The magnetization curve of the spin-(1, ½, ½, 1) Heisenberg orthogonal-dimer chain

Each cell n ∈ ℤ has spins aₙ, bₙ, cₙ and dₙ of lengths 1, ½, ½ and 1 (ħ = 1), and

H = H₀ − h Sᶻ_total, with H₀ = Σₙ [aₙ·bₙ + aₙ·cₙ + bₙ·dₙ + cₙ·dₙ + 1.5 (bₙ·cₙ + dₙ·aₙ₊₁)].

Bound M, the ground state's Sᶻ per cell, for h ≥ 0.

Bounds on energies, M and h are rounded outwards (lower ones down, upper ones up). Widths come from the printed bounds.

Let e(h) be the ground-state energy per cell. At h = 1.2, the translates of

K = a₂·b₂ + a₂·c₂ + b₂·d₂ + c₂·d₂ + 1.5 b₂·c₂ + 0.75 d₁·a₂ + 0.75 d₂·a₃ − aᶻ₂ − 0.2 aᶻ₃ − 1.2 bᶻ₂ − 1.2 cᶻ₂ − 0.25 dᶻ₁ − 0.95 dᶻ₂

add up to H. The lowest sectors of K begin at −4.764 for total Sᶻ = −1 (61 states), −4.952 for 0 (70), −5.014 for 1 (61) and −4.570 for 2 (40). So e(1.2) ≥ −5.014.

Below, L ≤ e comes in the same way from clusters of up to nine spins, with optimized weights. These are separate certificates, which are not printed, and L(1.2) = −4.893 improves on the bound from K. A matrix-product state with ⟨H₀⟩ ≤ ε and magnetization m (both rounded safely) gives e ≤ U = ε − hm, rounded up. Reversing all spins shows that M ≥ 0 for h > 0. A ground state at h is a trial state at h′, so (h′ − h)M ≤ U(h) − L(h′), and the best h′ on each side gives the last column. A cluster certificate proves M = 3 for h > 4.733.

h | ε | m | U | L | proved M
0 | −4.5556 | 0 | −4.5556 | −4.619 | within ±0.22
0.4 | −4.5556 | 0 | −4.5556 | −4.645 | 0 to 0.43
0.8 | −4.3808 | 0.3024 | −4.6227 | −4.729 | 0.004 to 0.65
1.2 | −4.1435 | 0.5399 | −4.7913 | −4.893 | 0.18 to 0.87
1.6 | −3.8331 | 0.7621 | −5.0524 | −5.142 | 0.40 to 1.06
2 | −3.4011 | 1 | −5.4011 | −5.487 | 0.64 to 1.25
2.4 | −3.0013 | 1.1769 | −5.8258 | −5.899 | 0.85 to 1.48
2.8 | −2.325 | 1.4366 | −6.3474 | −6.416 | 1.12 to 1.73
3.2 | −1.4416 | 1.7306 | −6.9795 | −7.038 | 1.40 to 1.99
3.6 | −0.5418 | 2 | −7.7418 | −7.772 | 1.75 to 2.10
4 | −0.3684 | 2.0434 | −8.542 | −8.58 | 1.92 to 2.33
4.4 | 1.2995 | 2.4422 | −9.4461 | −9.471 | 2.16 to 2.70
4.8 | 3.875 | 3 | −10.525 | −10.525 | 3

The trial states stay at m ≈ 0 from h = 0 to 0.4, but with U − L up to 0.0894 there, M is held only loosely. The trial state at h = 0 has, averaged over n, ⟨aₙ·bₙ⟩ = −0.670, ⟨aₙ·cₙ⟩ = −0.670, ⟨bₙ·dₙ⟩ = −0.670, ⟨cₙ·dₙ⟩ = −0.670, ⟨bₙ·cₙ⟩ = 0.250 and ⟨dₙ·aₙ₊₁⟩ = −1.499.

At h = 0.4, the rows 0 and 1.2 give (−4.619 + 4.5556)/0.4 ≤ M ≤ (−4.5556 + 4.893)/0.8. That interval depends on the cluster (a run of sites in the order a₁, b₁, c₁, d₁, a₂, …) as follows.

best of up to three clusters of each length, by the sum of both L | L(0) | L(1.2) | M(0.4) | width, as a part of saturation | time
a₁…a₂ | −5.164 | −5.274 | 0 to 0.90 | 30% | 0.07 s
b₁…c₂ | −4.906 | −5.121 | 0 to 0.71 | 24% | 0.09 s
c₁…a₃ | −4.676 | −4.971 | 0 to 0.52 | 17% | 0.2 s
b₁…a₃ | −4.676 | −4.928 | 0 to 0.47 | 16% | 0.5 s
first table (up to 9 spins) | −4.619 | −4.893 | 0 to 0.43 | 14% | 2 s

The rounded table can't prove an exactly flat plateau, but it limits how wide one can be. A state of magnetization M has ⟨H₀⟩ ≥ L + hM for every row of the first table. To be a ground state it must lie at or below every trial energy, which is possible only between the fields listed here for chosen values of M.

M | ⟨H₀⟩ ≥ | lowest h | highest h
0 | −4.619 | 0 | (−4.3808 + 4.619)/0.3024 ≤ 0.79
1 | −3.487 | (−3.487 + 3.8331)/(1 − 0.7621) ≥ 1.45 | (−2.325 + 3.487)/(1.4366 − 1) ≤ 2.67
2 | −0.572 | (−0.572 + 1.4416)/(2 − 1.7306) ≥ 3.22 | (1.2995 + 0.572)/(2.4422 − 2) ≤ 4.24